Cutting a C₁₉H₁₅ radical with three hexagons into fragments: lower bounds in the Hubbard model

The molecule is C₁₉H₁₅, with the SMILES C=Cc1cccc2cc([CH]c3ccccc3)ccc12. Its 19 carbons, numbered in that order, have one π orbital each, and the 21 bonds are 1–2–…–16, 17–18–19, 3–19, 7–19, 9–17 and 11–16. The Hamiltonian is H = −t Σ hᵢⱼ + U Σ nᵢ↑nᵢ↓, where hᵢⱼ = Σσ (c†ᵢσ cⱼσ + h.c.) hops along a bond. Here t = 1 and U = 8, so energies are in units of t.

We bound E₀, the lowest energy of this finite lattice model with 19 π electrons, using interacting pieces of at most six atoms.

Bounds are rounded outwards (lower ones down, upper ones up). Gaps and percentages come from the printed numbers.

From above, the best determinant found gives −5.143 and a matrix-product state of bond dimension 200 gives E₀ ≤ −6.699, with a hopping energy of −12.8. For a lower bound, put xᵢ = nᵢ − 1 and qᵢ = xᵢ²/2. Since Σxᵢ = 0, the on-site terms equal 8Σqᵢ. If H is cut into pieces, E₀ is at least the sum of their lowest eigenvalues, each taken over all electron numbers N and spins S (Anderson's bound).

Start with the hexagons with linking pieces. A linking piece is a bond that those rings miss, with its neighbours if that makes at most six. Each term is shared equally among those of the six pieces that contain it. Like pieces share a row.

piece | how many | N, S | energy ≥
−(h₁₂ + h₂₃) − (1/2)(h₃₄ + h₃,₁₉) + 8(q₁ + q₂) + 4(q₃ + q₄) + (8/3)q₁₉ | 1 | 5, 1/2 | −1.121
−(1/2)(h₃₄ + h₃,₁₉ + h₇,₁₉) − (h₄₅ + h₅₆ + h₆₇) + 4(q₃ + q₄ + q₇) + 8(q₅ + q₆) + (8/3)q₁₉ | 1 | 6, 0 | −1.851
−(h₇₈ + h₁₇,₁₈ + h₁₈,₁₉) − (1/2)(h₇,₁₉ + h₈₉ + h₉,₁₇) + 4(q₇ + q₈ + q₁₇) + (8/3)(q₉ + q₁₉) + 8q₁₈ | 1 | 6, 0 | −2.247
−(1/2)(h₈₉ + h₉,₁₀ + h₉,₁₇ + h₁₀,₁₁) + 4(q₈ + q₁₀ + q₁₇) + (8/3)(q₉ + q₁₁) | 2 | 5, 1/2 | −0.788
−(1/2)(h₁₁,₁₂ + h₁₁,₁₆) − (h₁₂,₁₃ + h₁₃,₁₄ + h₁₄,₁₅ + h₁₅,₁₆) + (8/3)q₁₁ + 4(q₁₂ + q₁₆) + 8(q₁₃ + q₁₄ + q₁₅) | 1 | 6, 0 | −1.983

So E₀ ≥ −1.121 − 1.851 − 2.247 − 2×0.788 − 1.983 = −8.778. The pieces' ground states disagree: ⟨h₉,₁₀⟩ is 0.48 in {8, 9, 10, 11, 17} but 0.98 in {9, 10, 11, 12, 16} (the symmetry-averaged trial state has 0.56), and ⟨q₈⟩ is 0.026 in {8, 9, 10, 11, 17} but 0.086 in {7, 8, 9, 17, 18, 19} (the trial state has 0.036). Moving a little of a term to the piece where it contributes the higher energy raises the sum.

The next table tunes the shares, then adds a free-electron piece that spans the whole graph (its minimum is −Σ|one-electron levels|), and then lets overlapping pieces trade terms Sᵢ·Sⱼ, xᵢxⱼ and longer hops that cancel in the sum. A piece that lies inside a larger one is dropped.

pieces | how many | atoms in each | equal | tuned | free piece | trades | gap/hopping energy | seconds
bonds | 21 | 2 | −18.85 | −18.64 | −17.04 | −17.04 | 81% | 1.2
stars (an atom and its neighbours) | 18 | 3–4 | −10.69 | −8.46 | −8.46 | −8.28 | 12% | 1.9
connected triples | 28 | 3 | −11.70 | −9.70 | −9.70 | −9.67 | 23% | 2.8
hexagons with linking pieces | 6 | 5–6 | −8.78 | −7.84 | −7.84 | −7.70 | 7.8% | 9.2
connected sets of four | 42 | 4 | −11.25 | −8.09 | −8.09 | −7.74 | 8.1% | 22
bonds with all their neighbours | 20 | 4–6 | −10.15 | −7.69 | −7.69 | −7.45 | 5.9% | 25

For the bonds with all their neighbours, the three steps remove 71%, 0% and 7% of the equal shares' gap.

Here is a whole certificate on the hexagons with linking pieces, with the shares from the column “tuned” rounded. A piece's slack is its mean in the trial state less its bound.

piece | copies | N, S | energy ≥ | slack
−(h₁₂ + h₂₃) − 0.5h₃₄ − 0.8h₃,₁₉ + 8(q₁ + q₂ + q₃) − 0.1q₄ + 1.6q₁₉ | 1 | 4, 0 or 6, 0 | −1.282 | 0.200
−0.5h₃₄ − 0.2h₃,₁₉ − (h₄₅ + h₅₆ + h₆₇) − 0.4h₇,₁₉ + 8.1q₄ + 8(q₅ + q₆) + 3.4q₇ + 2.3q₁₉ | 1 | 6, 0 | −1.585 | 0.268
−(h₇₈ + h₁₇,₁₈ + h₁₈,₁₉) − 0.6h₇,₁₉ − 0.5h₈₉ − 0.4h₉,₁₇ + 4.6q₇ + 7.7q₈ − 0.4q₉ + 6.9q₁₇ + 8q₁₈ + 4.1q₁₉ | 1 | 6, 0 | −1.845 | 0.389
−0.5h₈₉ − 0.8h₉,₁₀ − 0.6h₉,₁₇ − 0.2h₁₀,₁₁ + 0.3q₈ + 8.5q₉ + 3.9q₁₀ − 0.1q₁₁ + 1.1q₁₇ | 1 | 4, 1 or 6, 1 | −0.718 | 0.133
−0.2h₉,₁₀ − 0.8h₁₀,₁₁ − 0.6(h₁₁,₁₂ + h₁₁,₁₆) − 0.1q₉ + 4.1q₁₀ + 8.5q₁₁ + 0.7(q₁₂ + q₁₆) | 1 | 4, 1 or 6, 1 | −0.773 | 0.134
−0.4(h₁₁,₁₂ + h₁₁,₁₆) − (h₁₂,₁₃ + h₁₃,₁₄ + h₁₄,₁₅ + h₁₅,₁₆) − 0.4q₁₁ + 7.3(q₁₂ + q₁₆) + 8(q₁₃ + q₁₄ + q₁₅) | 1 | 5, 1/2 or 7, 1/2 | −1.702 | 0.082

So E₀ ≥ −1.282 − 1.585 − 1.845 − 0.718 − 0.773 − 1.702 = −7.905. The slacks add up to 1.206, which is this certificate's gap, and 32% of that lies in the piece on {7, 8, 9, 17, 18, 19}. The best entry in the table of all the cuts gives −7.45 ≤ E₀ ≤ −6.699.